14 + 12 + 1 unequal charges on the sphere S² with the Yukawa repulsion exp(−2r)/r

27 classical particles lie on the unit sphere in ℝ³: 14 of kind A with charge q = 1, 12 of kind B with charge q = 2 and 1 of kind C with charge q = 3. A pair at chord distance r has the energy qq′ times exp(−2r)/r. Enclose the lowest total energy E₀.

Bounds are rounded outwards (lower ones down, upper ones up). Unless stated otherwise, gaps come from the printed bounds.

Write exp(−2r)/r as f(t), with t = x·y = 1 − r²/2. The zonal polynomials of S² are P₁ = t, P₂ = (3t² − 1)/2, P₃ = (5t³ − 3t)/2, P₄ = (35t⁴ − 30t² + 3)/8, … By the addition theorem, Σ_ij z_i z_j P_k(t_ij) ≥ 0 for any weights z.

First take z = q. Then any h = Σ c_k P_k ≤ f with c₁, c₂, … ≥ 0 gives E₀ ≥ [1681c₀ − 71h(1)]/2, as Σq = 41 and Σq² = 71. That is the Delsarte–Yudin problem for M = 1681/71 ≈ 23.676 equal particles. If their low multipoles vanished, a particle's partners would have Σ t^j = M⟨t^j⟩ − 1, with the uniform average ⟨t^j⟩, that is −1, 6.892, −1, 3.7352, −1, 2.3823, … The best h of degree m touches f at the nodes t of their Gauss or Radau rule, with weights w, and proves 35.5 Σ w f. The table skips some m, and uses the unrounded t and w.
m | t (w) | f(t) | lower bound
1 | −0.044 (22.68) | 0.03845 | 30.9
2 | −1 (5.63), 0.272 (17.04) | 0.009158, 0.07416 | 46.6
3 | −0.600 (11.2), 0.499 (11.48) | 0.01561, 0.1348 | 61.1
4 | −1 (2.46), −0.334 (11.4), 0.598 (8.81) | 0.009158, 0.02334, 0.1859 | 68.38
5 | −0.793 (6.05), −0.077 (9.79), 0.666 (6.84) | 0.01196, 0.03616, 0.2386 | 73.03
7 | −0.893 (3.2), −0.472 (6.49), 0.138 (7.48), 0.707 (5.51) | 0.01049, 0.01884, 0.05508, 0.2822 | 75.33

A single h touches f at the same t for all pairs, whatever their charges. Instead give pairs of the kinds a and b their own h_ab = c_ab + Σ G_k[a, b] P_k ≤ f. If the matrices G_k are positive semidefinite, each multipole term T_k = ½ Σ_ij q_i q_j G_k[a_i, a_j] P_k(t_ij) is nonnegative, and E is a constant plus Σ_pairs qq′(f − h_ab) + Σ T_k. A certificate of degree 3, checked in interval arithmetic, is
h_AA = 0.0942 + 0.198 P₁ + 0.154 P₂ + 0.093 P₃
h_AB = 0.0933 + 0.184 P₁ + 0.139 P₂ + 0.075 P₃
h_AC = 0.0916 + 0.173 P₁ + 0.126 P₂ + 0.063 P₃
h_BB = 0.0916 + 0.173 P₁ + 0.127 P₂ + 0.063 P₃
h_BC = 0.0894 + 0.162 P₁ + 0.115 P₂ + 0.052 P₃
The lone C has no pair of its own, and G_k[C, C] = 0.152, 0.105, 0.044. The G_k pass an exact positivity test, with determinants 3.5×10⁻⁸, 2.0×10⁻⁷, 1.8×10⁻⁷. The constant is qq′c_ab for each pair, less ½q² Σ_k G_k[a, a] for each particle:
E₀ ≥ 91 × 0.0942 + 336 × 0.0933 + 42 × 0.0916 + 264 × 0.0916 + 72 × 0.0894 − 7 × 0.445 − 24 × 0.363 − 4.5 × 0.301 = 61.2059.

Semidefinite programs give the best certificates. The middle columns are the dual optimum's nearest shell with at least 0.05 partners, as t (partners), and are uncertified.
degree | A around A | A around B | A around C | B around B | B around C | lower bound | seconds
1 | −0.008 (13) | −0.033 (14) | −0.057 (14) | −0.058 (11) | −0.082 (12) | 30.9 | 0.1
2 | 0.321 (10.15) | 0.287 (10.52) | 0.254 (8.4) | 0.252 (8.15) | 0.217 (10.21) | 46.8 | 0.1
3 | 0.559 (7.6) | 0.517 (6.55) | 0.476 (5.46) | 0.473 (5.79) | 0.429 (7.11) | 61.4 | 0.2
6 | 0.783 (4.05) | 0.722 (2.82) | 0.656 (3.28) | 0.654 (3.51) | 0.582 (4.2) | 75.94 | 0.3
9 | 0.817 (1.6) | 0.746 (3.63) | 0.696 (5.24) | 0.656 (2.63) | 0.595 (1.86) | 77.124 | 0.6
15 | 0.813 (1.25) | 0.749 (3.75) | 0.696 (6.77) | 0.67 (2.36) | 0.607 (0.34) | 77.2402 | 1.2
24 | 0.813 (1.24) | 0.749 (3.78) | 0.696 (6.6) | 0.67 (2.31) | 0.607 (0.5) | 77.2416 | 2.3

The best of 800 numerical descents (point group C1) has its nearest pairs in these ranges (up to four in a row).
pairs | t (partners) | energy of all such pairs
A around A | 0.84 to 0.8 (1.71), 0.49 to 0.29 (2.43), 0.18 to 0.002 (2.57), −0.1 to −0.12 (0.29) | 9.4773
A around B | 0.77 to 0.71 (3.42), 0.37 to 0.21 (2.67), 0.15 (0.08), 0.06 to −0.1 (1.67) | 37.1970
A around C | 0.71 to 0.69 (5), 0.28 to 0.23 (3), −0.13 (1), −0.32 (1) | 5.0406
B around B | 0.7 to 0.63 (2.5), 0.27 to 0.13 (3), −0.08 to −0.15 (1), −0.25 (0.17) | 21.6432
B around C | 0.59 (2), 0.1 to 0.05 (4), −0.2 (1), −0.41 to −0.43 (2) | 3.9675
So 77.2416 ≤ E₀ ≤ 77.3256. Relative to the upper bound, the gap is 2.6% with a single h of degree 7, and with matrices 60% at degree 1, 39% at 2, 21% at 3, 1.8% at 6, 0.26% at 9, 0.11% at 15 and 0.11% at 24.

From unrounded values, the last gap comes from f − h on AB pairs (18%), f − h on AA pairs (11%), T₈ (10%), T₇ (10%) and other terms, each no larger (51% in all). In the degree-24 certificate, the top eigenvectors of G₁, G₂, …, times the charges, weight a C 2.43, 2.19, 1.88, 1.51, 1.07, 0.57, −0.001, −0.7 times as much as an A, against the charge ratio 3.